Building Bazley's bound for ¹Σ⁺, ³Σ⁺, ³Π and ¹Π in LiHe³⁺ at R = 2.5 bohr

Two electrons move in the continuum around fixed nuclei: Li and He are a distance R apart, where R = 2.5. In atomic units Ĥ = h₁ + h₂ + 1/r₁₂, with h = −∇²/2 − 3/r_Li − 2/r_He. Energies omit the nuclear repulsion, 6/2.5 = 2.4. The point group is C∞v, of whose rotations about the z axis only multiples of 45° are used to sort the states. In each of the sectors ¹Σ⁺ (totally symmetric), ³Σ⁺, ³Π (transforming like x) and ¹Π, the levels are E₀ ≤ E₁ ≤ …, with each multiplet counted once. Which configurations carry the lower bound on E₀?

Bounds are rounded outwards (lower ones down, upper ones up). Gaps and percentages come from the printed numbers.

The states of h below −0.64 are counted by the eigenvalues above 1 of its Birman–Schwinger kernel. Expanding that in 1300 Sturmians, with a bound on the rest, shows that eigenvalue number 28 is at most 0.969, so there are only 27: 9×σ + 5×π + 3×δ + φ. Gaussian orbitals |i⟩ approximate those, and 4×π + 7×σ + δ more, marked °, allow for correlation. Bounds on their residuals prove h ≥ Σ eᵢ|i⟩⟨i| − 0.64(1 − P), where P projects on all 44. These are the main ones used below, with their radius about the centre of charge, their mean inverse distance from each kind of centre (which shows where they sit) and their e:

orbital | √⟨r²⟩ | ⟨1/r_Li⟩ | ⟨1/r_He⟩ | e
1σ | 1.14 | 3.00 | 0.40 | −5.305
2σ | 1.62 | 0.44 | 1.95 | −3.231
3σ | 1.55 | 0.81 | 0.76 | −1.969
1π | 1.83 | 0.74 | 0.44 | −1.905
4σ | 2.5 | 0.79 | 0.30 | −1.701
2π | 2.4 | 0.47 | 0.57 | −1.387
5σ | 3.1 | 0.33 | 0.57 | −1.293
1δ | 2.9 | 0.40 | 0.35 | −1.103
3π | 3.8 | 0.38 | 0.28 | −0.988
8σ | 4.5 | 0.38 | 0.21 | −0.885
4π | 3.5 | 0.35 | 0.36 | −0.845
5π | 4.7 | 0.28 | 0.30 | −0.767
6π° | 3.3 | 0.50 | 0.39 | −0.555
11σ° | 3.5 | 0.63 | 0.60 | −0.455
12σ° | 2.9 | 0.62 | 0.75 | −0.407
13σ° | 2.8 | 0.40 | 2.14 | 0.019
9π° | 1.5 | 1.87 | 0.43 | 1.514
15σ° | 1.4 | 2.18 | 0.47 | 1.642
16σ° | 1.5 | 4.36 | 0.42 | 2.816

Without repulsion a configuration has its bare energy, the sum of its e. A state with an electron outside P is only known to lie above −5.305 − 0.64 = −5.945, a ceiling on every bound from these orbitals. Bazley's projection restores part of the repulsion: by Cauchy–Schwarz, 1/r₁₂ is at least the operator that is (Q r₁₂ Q)⁻¹ on a set Q of configurations and 0 elsewhere, so that replacement lowers every level. A bound is set either by an eigenvalue of the matrix inside Q or by something left outside. Q starts from the lowest configuration. Each later step adds the lowest one outside if that holds the bound down, and otherwise the one that gains most at that step. The first few give a certificate: with their bare energies D on a diagonal and a rounded matrix M ≥ Q r₁₂ Q, completing squares in D + M⁻¹ − x leaves as many negative ones as there are eigenvalues below x. That is done with the exact M⁻¹ and shown rounded, without terms under 0.0005, and rounding M and x can leave it a little below the table's row for the same configurations. The conclusions use each table's last row, and not these short certificates.

¹Σ⁺ has 16·17/2 (σ⊗σ) + 9·10/2 (π⊗π) + 4·5/2 (δ⊗δ) + 1·2/2 (φ⊗φ) = 192 configurations. From above, 128 correlated Gaussians give −8.8950, which leaves 1.7150 to recover from bare (1σ)².

added to Q | its bare energy | bound set by | E₀ ≥ | recovered
(1σ)² | −5.305 − 5.305 = −10.610 | Q's matrix | −9.243 | 79.7%
1σ 16σ° | −5.305 + 2.816 = −2.489 | Q's matrix | −9.216 | 81.3%
1σ 4σ | −5.305 − 1.701 = −7.006 | Q's matrix | −9.185 | 83.1%
1σ 3σ | −5.305 − 1.969 = −7.274 | Q's matrix | −9.169 | 84.0%
1σ 8σ | −5.305 − 0.885 = −6.190 | Q's matrix | −9.161 | 84.5%
1σ 12σ° | −5.305 − 0.407 = −5.712 | Q's matrix | −9.149 | 85.2%
1σ 11σ° | −5.305 − 0.455 = −5.760 | Q's matrix | −9.137 | 85.9%
all 192 |  | Q's matrix | −8.999 | 93.9%

For the first three, with x = −9.187:

rows of M | rows of M⁻¹, to four decimals | diagonal of D + M⁻¹ − x
0.732  −0.122  −0.169 | 1.4381  0.2223  0.1512 | 0.0151
−0.122  0.892  −0.151 | 0.2223  1.1713  0.1172 | 7.8693
−0.169  −0.151  1.829 | 0.1512  0.1172  0.5704 | 2.7514

The quadratic form is about 7.869(v₂ + 0.028v₁ + 0.015v₃)² + 2.750(v₃ + 0.054v₁)² + 0.0008v₁². Outside Q nothing is below 1σ 2σ at −8.536, so E₀ ≥ −9.187, against the table's −9.185.

³Σ⁺ has 16·15/2 (σ⊗σ) + 9·8/2 (π⊗π) + 4·3/2 (δ⊗δ) = 162 configurations. From above, 256 correlated Gaussians give −8.1104, which leaves 0.4256 to recover from bare 1σ 2σ.

added to Q | its bare energy | bound set by | E₀ ≥ | recovered
1σ 2σ | −5.305 − 3.231 = −8.536 | Q's matrix | −8.135 | 94.2%
1σ 3σ | −5.305 − 1.969 = −7.274 | Q's matrix | −8.129 | 95.6%
1σ 5σ | −5.305 − 1.293 = −6.598 | Q's matrix | −8.126 | 96.3%
2σ 3σ | −3.231 − 1.969 = −5.200 | Q's matrix | −8.125 | 96.6%
2σ 4σ | −3.231 − 1.701 = −4.932 | Q's matrix | −8.123 | 97.0%
2σ 15σ° | −3.231 + 1.642 = −1.589 | Q's matrix | −8.122 | 97.3%
1σ 13σ° | −5.305 + 0.019 = −5.286 | Q's matrix | −8.121 | 97.5%
all 162 |  | Q's matrix | −8.115 | 98.9%

For the first three, with x = −8.127:

rows of M | rows of M⁻¹, to four decimals | diagonal of D + M⁻¹ − x
2.494  −0.341  −0.259 | 0.4143  0.0757  0.0287 | 0.0053
−0.341  1.848  0.051 | 0.0757  0.5552  −0.0024 | 1.4082
−0.259  0.051  3.606 | 0.0287  −0.0024  0.2794 | 1.8084

The quadratic form is about 1.808(v₃ + 0.016v₁ − 0.001v₂)² + 1.408(v₂ + 0.054v₁)² + 0.0008v₁². Outside Q nothing is below 1σ 4σ at −7.006, so E₀ ≥ −8.127, against the table's −8.126.

³Π has 16·9 (σ⊗π) + 9·4 (π⊗δ) + 4·1 (δ⊗φ) = 184 configurations. From above, 256 correlated Gaussians give −6.6130, which leaves 0.5970 to recover from bare 1σ 1π.

added to Q | its bare energy | bound set by | E₀ ≥ | recovered
1σ 1π | −5.305 − 1.905 = −7.210 | 1σ 2π | −6.692 | 86.8%
1σ 2π | −5.305 − 1.387 = −6.692 | Q's matrix | −6.656 | 92.8%
1σ 3π | −5.305 − 0.988 = −6.293 | Q's matrix | −6.648 | 94.1%
1σ 6π° | −5.305 − 0.555 = −5.860 | Q's matrix | −6.642 | 95.1%
1π 4σ | −1.905 − 1.701 = −3.606 | Q's matrix | −6.639 | 95.6%
1σ 9π° | −5.305 + 1.514 = −3.791 | Q's matrix | −6.637 | 96.0%
3σ 2π | −1.969 − 1.387 = −3.356 | Q's matrix | −6.636 | 96.1%
all 184 |  | Q's matrix | −6.619 | 99.0%

For the first three, with x = −6.649:

rows of M | rows of M⁻¹, to four decimals | diagonal of D + M⁻¹ − x
1.798  −0.419  −0.421 | 0.5921  0.0868  0.0671 | 0.0311
−0.419  2.716  0.185 | 0.0868  0.3822  −0.0098 | 0.3392
−0.421  0.185  3.474 | 0.0671  −0.0098  0.2965 | 0.6525

The quadratic form is about 0.653(v₃ + 0.103v₁ − 0.015v₂)² + 0.339(v₂ + 0.259v₁)² + 0.0015v₁². Outside Q nothing is below 1σ 4π at −6.150, so E₀ ≥ −6.649, against the table's −6.648.

¹Π has 16·9 (σ⊗π) + 9·4 (π⊗δ) + 4·1 (δ⊗φ) = 184 configurations. From above, 256 correlated Gaussians give −6.5810, which leaves 0.6290 to recover from bare 1σ 1π.

added to Q | its bare energy | bound set by | E₀ ≥ | recovered
1σ 1π | −5.305 − 1.905 = −7.210 | 1σ 2π | −6.692 | 82.4%
1σ 2π | −5.305 − 1.387 = −6.692 | Q's matrix | −6.631 | 92.1%
1σ 3π | −5.305 − 0.988 = −6.293 | Q's matrix | −6.621 | 93.6%
1σ 6π° | −5.305 − 0.555 = −5.860 | Q's matrix | −6.613 | 94.9%
1σ 9π° | −5.305 + 1.514 = −3.791 | Q's matrix | −6.605 | 96.2%
1σ 5π | −5.305 − 0.767 = −6.072 | Q's matrix | −6.604 | 96.3%
1π 1δ | −1.905 − 1.103 = −3.008 | Q's matrix | −6.603 | 96.5%
all 184 |  | Q's matrix | −6.590 | 98.6%

For the first three, with x = −6.622:

rows of M | rows of M⁻¹, to four decimals | diagonal of D + M⁻¹ − x
1.710  −0.461  −0.453 | 0.6333  0.1035  0.0778 | 0.0453
−0.461  2.694  0.169 | 0.1035  0.3892  −0.0055 | 0.3192
−0.453  0.169  3.462 | 0.0778  −0.0055  0.2993 | 0.6283

The quadratic form is about 0.628(v₃ + 0.124v₁ − 0.009v₂)² + 0.319(v₂ + 0.326v₁)² + 0.0017v₁². Outside Q nothing is below 1σ 4π at −6.150, so E₀ ≥ −6.622, against the table's −6.621.

Taking out of the full Q every configuration with an orbital of one symmetry lowers the bounds by:

orbitals | ¹Σ⁺ | ³Σ⁺ | ³Π | ¹Π
σ | 1.611 (to bare (1σ)²) | 0.421 (to bare 1σ 2σ) | 0.591 (to bare 1σ 1π) | 0.620 (to bare 1σ 1π)
π | 0.046 | under 0.001 | 0.591 (to bare 1σ 1π) | 0.620 (to bare 1σ 1π)
δ | 0.001 | under 0.001 | 0.004 | 0.006
φ | under 0.001 | unused | under 0.001 | under 0.001

The full bounds took 30 s. In the vector that attains each (uncertified), the slack comes from the projected repulsion and from replacing h by e. Those two parts reach from the unrounded bound up to that vector's own true energy, and so need not add up to the gap to the Gaussians' upper bound. That gap is also given relative to the ionization energy (the ion's ground energy, from a separate trial function, less this level's upper bound: −5.303 + 8.895 = 3.592 for ¹Σ⁺, −5.303 + 8.110 = 2.807 for ³Σ⁺, −5.303 + 6.613 = 1.310 for ³Π, −5.303 + 6.581 = 1.278 for ¹Π).

sector | leading weights | true − projected repulsion | ⟨h₁ + h₂⟩ − bare | gap
¹Σ⁺ | (1σ)² 0.973, 1σ 4σ 0.0070, 1σ 2σ 0.0064 | 1.6152 − 1.5060 = 0.1092 | 0.0084 | 0.1040 (2.9%)
³Σ⁺ | 1σ 2σ 0.995, 1σ 3σ 0.0033, 1σ 5σ 0.00044 | 0.4154 − 0.4150 = 0.0004 | 0.0035 | 0.0046 (0.16%)
³Π | 1σ 1π 0.882, 1σ 2π 0.092, 1σ 3π 0.019 | 0.5192 − 0.5165 = 0.0027 | 0.0037 | 0.0060 (0.46%)
¹Π | 1σ 1π 0.823, 1σ 2π 0.142, 1σ 3π 0.027 | 0.5162 − 0.5094 = 0.0068 | 0.0037 | 0.0090 (0.70%)